Conditions for an energy difference from 2-RDM bounds: 10 electrons in 8 orbitals of selenoformaldehyde

Selenoformaldehyde (CH₂Se, SMILES C=[Se]). It lies in the yz plane. Bond lengths in Å: C–Se 1.74; C–H4 1.08. We keep 10 electrons in 8 localized RHF/def2-SVP orbitals, and freeze the other 32. Filled in the mean field: 1 = σ(C–Se), 2 = σ(C–H4), 3 = s(Se), 4 = πx(C–Se), 5 = py(Se). Empty: 6 = πx*(C–Se), 7 = σ*(C–Se), 8 = σ*(C–H4).

H = Σ h_pq E_pq + ½ Σ (pq|rs)(E_pq E_rs − δ_qr E_ps), where E_pq = a_p†a_q + b_p†b_q, and a and b annihilate up and down electrons. Our bounds are for this finite model, defined by these rounded integrals, with h_pq = h_qp, (pq|rs) = (qp|rs) = (rs|pq) and all others zero. Repulsion integrals under 15 were replaced by their mean field. All energies are in millihartree.
h11 = −4416, h22 = −3741, h33 = −3674, h44 = −3492, h55 = −3322, h66 = −3389, h77 = −3361, h88 = −2813, h12 = −130, h13 = −237, h15 = −30, h17 = −121, h18 = −55, h23 = 8, h25 = −74, h27 = −106, h28 = −397, h37 = 276, h46 = −77, h58 = 2, h78 = −49
(11|11) = 649, (11|22) = 394, (11|33) = 334, (11|44) = 426, (11|55) = 363, (11|66) = 434, (11|77) = 521, (11|88) = 399, (22|22) = 712, (22|33) = 201, (22|44) = 325, (22|55) = 228, (22|66) = 398, (22|77) = 362, (22|88) = 641, (33|33) = 511, (33|44) = 335, (33|55) = 421, (33|66) = 317, (33|77) = 365, (33|88) = 202, (44|44) = 378, (44|55) = 329, (44|66) = 381, (44|77) = 386, (44|88) = 319, (55|55) = 423, (55|66) = 307, (55|77) = 357, (55|88) = 228, (66|66) = 430, (66|77) = 406, (66|88) = 390, (77|77) = 474, (77|88) = 365, (88|88) = 634
(14|14) = 48, (15|15) = 22, (16|16) = 21, (17|17) = 116, (18|18) = 18, (26|26) = 28, (27|27) = 16, (28|28) = 152, (34|34) = 42, (35|35) = 85, (36|36) = 42, (37|37) = 48, (45|45) = 15, (46|46) = 115, (47|47) = 22, (57|57) = 21, (67|67) = 28, (68|68) = 20, (78|78) = 18
(11|13) = 25, (11|17) = 76, (11|25) = 15, (11|27) = 21, (11|28) = 93, (11|37) = −76, (11|46) = 59, (22|12) = 18, (22|15) = 15, (22|17) = 105, (22|18) = 28, (22|37) = −44, (22|46) = 129, (22|58) = 29, (33|17) = −68, (33|27) = 17, (33|28) = 23, (33|37) = 30, (33|46) = −94, (33|58) = −22, (44|13) = 16, (44|17) = 17, (44|28) = 57, (44|37) = −40, (55|13) = 17, (55|17) = −50, (55|27) = 15, (55|28) = 26, (55|37) = −17, (55|46) = −59, (55|58) = −17, (66|17) = 62, (66|28) = 87, (66|37) = −37, (66|46) = 66, (77|17) = 51, (77|27) = 15, (77|28) = 84, (77|37) = −42, (77|46) = 32, (88|17) = 108, (88|18) = 20, (88|37) = −44, (88|46) = 122, (88|58) = 30
(13|17) = −16, (13|37) = −21, (14|16) = 15, (14|26) = 15, (14|34) = 18, (14|36) = −20, (14|67) = 31, (15|35) = 20, (15|57) = −18, (16|47) = 17, (17|28) = 43, (17|46) = 88, (18|78) = 16, (24|26) = 19, (26|68) = 21, (28|46) = 40, (34|36) = −41, (34|47) = −15, (35|57) = −18, (37|46) = −18, (46|58) = 15

Let Δ be the energy of the lowest triplet with 10 electrons less that of the lowest singlet with 10, which is a spin gap within these orbitals. The difference of two lower bounds only estimates Δ. A rigorous window takes each lower bound against the other state's upper bound, so its width is the sum of the two gaps. Which conditions narrow it? The variational 2-RDM (two-electron reduced density matrix) lower bound, or bootstrap, is a semidefinite program. Its unknowns are the one- and two-body moments (expectation values), and it minimizes ⟨H⟩ under conditions that the true state meets. The moments that it finds, the minimizer, need not be those of any state. They can be taken real, and averaged over spin rotations and the changes of orbitals' signs that leave H unchanged. For an open shell, averaging over rotations makes the program smaller but the bound weaker. We start with the sum rules ⟨N⟩ = 10, ⟨E_pq N⟩ = 10⟨E_pq⟩ and ⟨S²⟩ = 0 for the singlet, or ⟨N⟩ = 10, ⟨E_pq N⟩ = 10⟨E_pq⟩ and ⟨S²⟩ = 2 for the triplet, and with ⟨O†O⟩ ≥ 0 for every O that removes two electrons (the P condition), adds two (Q) or moves one (G). At each step we try further conditions, going on to larger ones, up to a limit, if none gains much. We shortlist them by their results, and from that list keep for both states the cheapest that narrows the window at least nine tenths as much as the best. Where a cost differs between the states we give the larger.

For orbital 1, say, n1 = E11, m1 = 2 − n1, q1 = n1 − 1, S1 is its spin, and z1, s1 and d1 project on zero, single and double occupation. Numbers are computed in floating point unless they are called proved. Proved bounds are rounded outwards. Unproved energies and gains can be off by 1 in their last digit, as we round them so that they add up. Working uses the printed numbers, an expectation value given without working uses the unrounded moments, and a 0 may be a small number rounded.

The upper bounds come from trial states. Their main configurations are given as the number of electrons in each orbital, with their weights rounded down.
With 10 electrons, the lowest singlet eigenvector is at −21692.337, with 22222000 91.9%, 22202200 4.1%, 12212110 1.2%, 20222002 0.65%, 22212100 0.52%, 02222020 0.35%.
With 10 electrons, the lowest triplet eigenvector is at −21606.121, with 22221100 85.9%, 22211200 8.6%, 21222100 1.4%, 12221110 1.4%, 20221102 0.62%, 02221120 0.33%.
They put Δ at 86.216.

Step 1. P, Q and G leave gaps of 7.110 and 12.642. So the difference of the two lower bounds has an error of −5.532, and the window on Δ has width 19.752.

We look at the singlet. We show a few of the moments, rounded, in units of 10⁻⁴. We mostly pick ones that differ a lot from the trial state's, or that a test below depends on.
moment | meaning | trial state | minimizer
m5 | holes in py(Se) | 16 | 107
m2n6 | holes in σ(C–H4) times electrons in πx*(C–Se) | 52 | 265
m2n8 | holes in σ(C–H4) times electrons in σ*(C–H4) | 308 | 387
n6n8 | electrons in πx*(C–Se) times electrons in σ*(C–H4) | 38 | 245
n7n8 | electrons in σ*(C–Se) times electrons in σ*(C–H4) | 17 | 144
E61E74 | electrons from σ(C–Se) to πx*(C–Se) and from πx(C–Se) to σ*(C–Se) | 169 | −38
E64E85 | electrons from πx(C–Se) to πx*(C–Se) and from py(Se) to σ*(C–H4) | −415 | −1178
Against the trial state, the minimizer changes the terms of H that move no electrons by +11.17. Among the others, it saves most on moving two electrons from σ(C–Se) and πx(C–Se) to πx*(C–Se) and σ*(C–Se) (−3.90), then two electrons from πx(C–Se) and py(Se) to πx*(C–Se) and σ*(C–H4) (−2.29), then an electron from πx(C–Se) to πx*(C–Se) (−1.54).
With K = n6 + n7 + n8 electrons excited, ⟨K(K − 1)⟩/⟨K⟩ would be 1 for double excitations alone. It is 1.04 in the trial state and 1.57 in the minimizer, whose excitations come in larger bunches.

To find the numbered tests, we scan thousands of simple inequalities at the minimizer, and pick a few that it breaks, favouring short ones with a large estimated gain.

(1) An odd number of electrons in σ(C–H4), σ*(C–Se) and σ*(C–H4) leaves a net spin. With Y = m2 + n7 − n8 − 1 and T = S2 − S7 + S8, Y + 2Tz is odd, so its square is at least 1, and averaging over rotations gives 3Y² + 4T² ≥ 3.
⟨Y²⟩ = ⟨1 − m2 − n7 + 3 n8 + 2 z2 + 2 d7 + 2 d8 + 2 m2n7 − 2 m2n8 − 2 n7n8⟩ = 10000 − 213 − 347 + 3(202) + 2(100) + 2(89) + 2(89) + 2(114) − 2(387) − 2(144) = 9768
⟨T²⟩ = ⟨¾ s2 + ¾ s7 + ¾ s8 − 2 S2·S7 + 2 S2·S8 − 2 S7·S8⟩ = ¾(13) + ¾(168) + ¾(23) − 2(3) + 2(−8) − 2(9) = 113
⟨3Y² + 4T² − 3⟩ = 3(9768) + 4(113) − 30000 = −244, which is impossible. The trial state gives 127.

We look at the triplet.
moment | meaning | trial state | minimizer
q5 | excess electrons in py(Se) | 173 | 711
s5 | py(Se) singly occupied | 9823 | 9283
m2n8 | holes in σ(C–H4) times electrons in σ*(C–H4) | 321 | 503
S5·S8 | spin correlation of py(Se) and σ*(C–H4) | 1 | 37
E71E64 | electrons from σ(C–Se) to σ*(C–Se) and from πx(C–Se) to πx*(C–Se) | −399 | −744
Against the trial state, the minimizer changes the terms of H that move no electrons by +12.84. Among the others, it saves most on moving two electrons from σ(C–Se) and πx(C–Se) to πx*(C–Se) and σ*(C–Se) (−6.92), then a pair from σ(C–H4) to σ*(C–H4) (−5.45), then a pair from σ(C–Se) to σ*(C–Se) (−3.93).

(2) An odd number of electrons in σ(C–H4), py(Se) and σ*(C–H4) leaves a net spin. With Y = m2 − q5 − n8 and T = S2 − S5 + S8, Y + 2Tz is odd, so 3Y² + 4T² ≥ 3.
⟨Y²⟩ = ⟨1 + m2 + n8 + 2 z2 − s5 + 2 d8 − 2 m2q5 − 2 m2n8 + 2 q5n8⟩ = 10000 + 455 + 263 + 2(121) − 9283 + 2(120) − 2(199) − 2(503) + 2(27) = 567
⟨T²⟩ = ⟨¾ s2 + ¾ s5 + ¾ s8 − 2 S2·S5 + 2 S2·S8 − 2 S5·S8⟩ = ¾(213) + ¾(9283) + ¾(22) − 2(44) + 2(−9) − 2(37) = 6958.5
⟨3Y² + 4T² − 3⟩ = 3(567) + 4(6958.5) − 30000 = −465, which is impossible. The trial state gives 200.

(3) The spin of py(Se) can couple to σ*(C–H4) only while that holds one electron, and S5·S8 is −¾ in a singlet and ¼ in a triplet. So S5·S8 ≤ ¼ s8.
⟨¼ s8 − S5·S8⟩ = ¼(22) − 37 = −31.5, which is impossible. The trial state gives 7.6. Mixing in 31.5/39.1 ≈ 81% of the trial state would repair it, so alone it can close at most that much of the gap.

Erdahl's T1 condition is ⟨O†O + OO†⟩ ≥ 0 for any sum O of products of three annihilators. The three-body terms cancel. T2 is like T1, but for products of a creator followed by two annihilators. Braces limit O to some orbitals. Three sets in braces give the orbitals for each of O's three factors. Doublet or quartet limits O to that spin. We can ask that a few orbitals have a positive reduced density matrix, with only the electron numbers and spins that the other orbitals can complete. Its higher moments are new unknowns, shared with any other condition on those orbitals.
A condition's cost is its number of Lagrange multipliers: one for an equation or inequality, and r(r + 1)/2 for each spin block with r rows, which makes 6304 for P, Q and G. Its gain is the rise in the bound when we add it and solve again.
To search for good orbitals for a type of condition, we estimate the gains of many choices for one state, solve with up to three of the most promising, and list the best for that state. Other candidates may just take the orbitals of a numbered test. In all we solve with 19 conditions, and list 12. From a long list like this one we also drop some at random, but never the best of all for that state.
condition | cost | singlet's gain | triplet's gain | error | width
(3) alone | 1 | 0.000 | 0.130 | −5.402 | 19.622
(3) for every choice of orbitals | 56 | 0.049 | 0.412 | −5.169 | 19.291
density matrix of {2,6,8} | 105 | 0.618 | 1.500 | −4.650 | 17.634
(1) for every choice of orbitals | 168 | 0.065 | 0.022 | −5.575 | 19.665
(2) for every choice of orbitals | 168 | 0.019 | 0.389 | −5.162 | 19.344
T1 on {1,2,7,8} | 220 | 0.552 | 0.799 | −5.285 | 18.401
T1 on {2,4,6,8} | 220 | 0.635 | 1.131 | −5.036 | 17.986
T2 on {2,5,6,8}†{2,6}{2,8} | 484 | 0.243 | 1.162 | −4.613 | 18.347
density matrix of {2,5,6,8} | 902 | 1.375 | 2.503 | −4.404 | 15.874
T1 on {2,4,5,6,7,8} | 2695 | 1.527 | 3.081 | −3.978 | 15.144
quartet T2 on {1,2,5,7,8}†{1,3,5,7,8}{2,3,5,7,8} | 2850 | 1.184 | 0.821 | −5.895 | 17.747
T1 on {2,6,8}{1,2,7,8}{1,2,4,5,6,8} | 3256 | 1.778 | 3.626 | −3.684 | 14.348
We keep T1 on {2,6,8}{1,2,7,8}{1,2,4,5,6,8}, and the gaps become 5.332 and 9.016.

Step 2. The triplet has the larger gap.
moment | meaning | trial state | minimizer
q5 | excess electrons in py(Se) | 173 | 519
q6 | excess electrons in πx*(C–Se) | 911 | 692
s5 | py(Se) singly occupied | 9823 | 9475
S1·S6 | spin correlation of σ(C–Se) and πx*(C–Se) | 17 | 69
E61E74 | electrons from σ(C–Se) to πx*(C–Se) and from πx(C–Se) to σ*(C–Se) | −82 | −344

The negative eigenvalues of the whole T1 matrix, over spin orbitals, add up to −867 in those units, with most weight on products of the orbitals 157 (12%), 147 (8%), 457 (7%) and 167 (6%). Those of T2 add up to −4406, led by 7†17 (4%), 6†17 (3%), 7†57 (3%) and 7†47 (3%).

(4) X = m4 − q6, or 3 less the electrons in πx(C–Se) and πx*(C–Se), takes integer values, so X² ≥ X.
⟨X⟩ = ⟨m4 − q6⟩ = 1023 − 692 = 331
⟨X²⟩ = ⟨1 + m4 + 2 z4 − s6 − 2 m4q6⟩ = 10000 + 1023 + 2(41) − 9072 − 2(885) = 263
⟨½X(X − 1)⟩ = ½(263) − ½(331) = −34, which is impossible. The trial state gives 3.7.

(5) This tests the amplitude for moving an electron from σ(C–Se) to s(Se) with the T2 operators u = E61a7, v = E63a7 and w = E67a1, writing (u,v) for ⟨u†v + vu†⟩.
(u,u) = ⟨½ m1 + ½ n7 + ½ m1q6 − ½ m1n7 − ½ q6n7 − 2 S1·S6⟩ = ½(374) + ½(445) + ½(32) − ½(519) − ½(108) − 2(69) = −26, which is already impossible
(v,v) = ⟨½ m3 + ½ n7 + ½ m3q6 − ½ m3n7 − ½ q6n7 − 2 S3·S6⟩ = ½(85) + ½(445) + ½(15) − ½(113) − ½(108) − 2(16) = 130
(w,w) = ⟨½ m1 + ½ n7 + ½ m1q6 − ½ m1n7 − ½ q6n7 − 2 S6·S7⟩ = ½(374) + ½(445) + ½(32) − ½(519) − ½(108) − 2(−17) = 146
(u,v) = ⟨½ E31n7 + E61E36⟩ = ½(150) + (−14) = 61
(u,w) = ⟨−¼ m1 − ¼ n7 − ¼ m1q6 + ¼ m1n7 + ¼ q6n7 + S1·S6 − S1·S7 + S6·S7⟩ = −¼(374) − ¼(445) − ¼(32) + ¼(519) + ¼(108) + 69 − (−118) + (−17) = 114
(v,w) = ⟨−½ E61E36 + ½ E71E37⟩ = −½(−14) + ½(−177) = −81.5
For O = 2u − v − w, (O,O) = 4(−26) + 130 + 146 − 4(61) − 4(114) + 2(−81.5) = −691, which is impossible. The trial state gives 297.

T2′ extends T2 by letting each of its two squares add its own single annihilators, on any of the same orbitals, to O.
We solve with 17 conditions, and list 11.
condition | cost | singlet's gain | triplet's gain | error | width
(5) with any coefficients | 6 | 0.000 | 0.331 | −3.353 | 14.017
(4) for every choice of orbitals | 28 | 0.000 | 0.120 | −3.564 | 14.228
density matrix of {1,4,6,7} | 902 | 0.699 | 1.328 | −3.055 | 12.321
density matrix of {1,3,6,7} | 902 | 0.948 | 0.660 | −3.972 | 12.740
doublet T2 on {1,4,6}†{1,7}{1,3,4,5,7} | 1176 | 0.165 | 1.339 | −2.510 | 12.844
T2′ on {4,6}†{1,7}{1,2,3,5,7} | 1186 | 0.058 | 1.235 | −2.507 | 13.055
density matrices of {1,3,6,7} and {1,4,6,7} | 1804 | 1.733 | 1.783 | −3.634 | 10.832
doublet T2 on {1,4,6,7}†{1,3,4,6}{1,3,4,7} | 4278 | 0.822 | 1.105 | −3.401 | 12.421
T1 on {1,2,3,4,5,6,7} | 6958 | 0.926 | 2.458 | −2.152 | 10.964
T2′ on {1,3,4,5,6}†{1,4,5,7}{1,4,5,6,7} | 10053 | 0.920 | 1.780 | −2.824 | 11.648
doublet T2 on {1,3,4,5,6,7}†{1,4,6,7}{1,4,5,6,7} | 10440 | 0.797 | 2.116 | −2.365 | 11.435
We keep the density matrices of {1,3,6,7} and {1,4,6,7}, and the gaps become 3.599 and 7.233.

Step 3. The triplet has the larger gap.
moment | meaning | trial state | minimizer
q5 | excess electrons in py(Se) | 173 | 380
s5 | py(Se) singly occupied | 9823 | 9616
m1n7 | holes in σ(C–Se) times electrons in σ*(C–Se) | 351 | 454
S5·S7 | spin correlation of py(Se) and σ*(C–Se) | 13 | 51
E61E74 | electrons from σ(C–Se) to πx*(C–Se) and from πx(C–Se) to σ*(C–Se) | −82 | −234

(6) This tests the amplitude for moving an electron from s(Se) to σ*(C–Se) with the T2′ operators u = E57a1, v = E53a1 and w = a5E57.
(u,u) = ⟨½ m1 + ½ n7 + ½ m1q5 − ½ m1n7 − ½ q5n7 − 2 S5·S7⟩ = 50
(v,v) = ⟨1 − ½ m1 − ½ m3 − q5 + ½ m1m3 + ½ m1q5 + ½ m3q5 − 2 S3·S5⟩ = 9444
(w,w) = ⟨½ − ½ q5 + ½ s5 − 2 S5·S7⟩ = 9516
(u,v) = ⟨E73 − ½ E73m1 + E53E75⟩ = 651
(u,w) = ⟨−½ E51 − ½ E51n5 + ½ E51n7⟩ = 560
(v,w) = ⟨½ E51E73⟩ = 22
For O = 15u − v − w, (O,O) = 225(50) + 9444 + 9516 − 30(651) − 30(560) + 2(22) = −6076, which is impossible. The trial state gives 15269.

We solve with 10 conditions, and list 7.
condition | cost | singlet's gain | triplet's gain | error | width
density matrices of {1,5,7}, {2,6,8}, {2,7,8} and {3,5,7} | 420 | 0.089 | 0.861 | −2.862 | 9.882
density matrix of {1,2,7,8} | 902 | 0.616 | 0.658 | −3.592 | 9.558
density matrix of {1,3,5,7} | 902 | 0.045 | 1.400 | −2.279 | 9.387
doublet T2 on {1,2,5,7}†{1,2,5}{3,5,7} | 2346 | 0.004 | 0.776 | −2.862 | 10.052
T1 on {1,2,3,4,5,7} | 2695 | 0.086 | 0.933 | −2.787 | 9.813
T2′ on {1,3,5,7} | 2928 | 0.002 | 0.812 | −2.824 | 10.018
T2 on {1,2,3,5,7,8}†{1,7,8}{1,2,5,7,8} | 9486 | 0.445 | 1.360 | −2.719 | 9.027
We keep T2 on {1,2,3,5,7,8}†{1,7,8}{1,2,5,7,8}, and the gaps become 3.154 and 5.873.

In one more step we find no promising test that differs much from the earlier ones. We solve with 7 conditions, but the one that we would keep narrows the window by only 9%. We stop without it.

For comparison, P, Q and G would leave 3.297 and 5.674 with all of T1 at a cost of 15792, or 0.267 and 1.253 with all of T2′ at a cost of 164856.

For the member of the multiplet with Sz = S, which S₊ annihilates, instead of the average over rotations, P, Q and G alone would cost 18200 and leave an energy gap of 3.264 for the triplet.

For the conditions that we kept, the Lagrange multipliers write H as a constant plus terms with nonnegative expectation values (a sum-of-squares certificate, too long to print). Rounding them and the trial states, checking in exact arithmetic and rounding the result outwards proves −21695.491 ≤ E(singlet) ≤ −21692.336 and −21611.994 ≤ E(triplet) ≤ −21606.120.
So 80.342 ≤ Δ ≤ 89.371.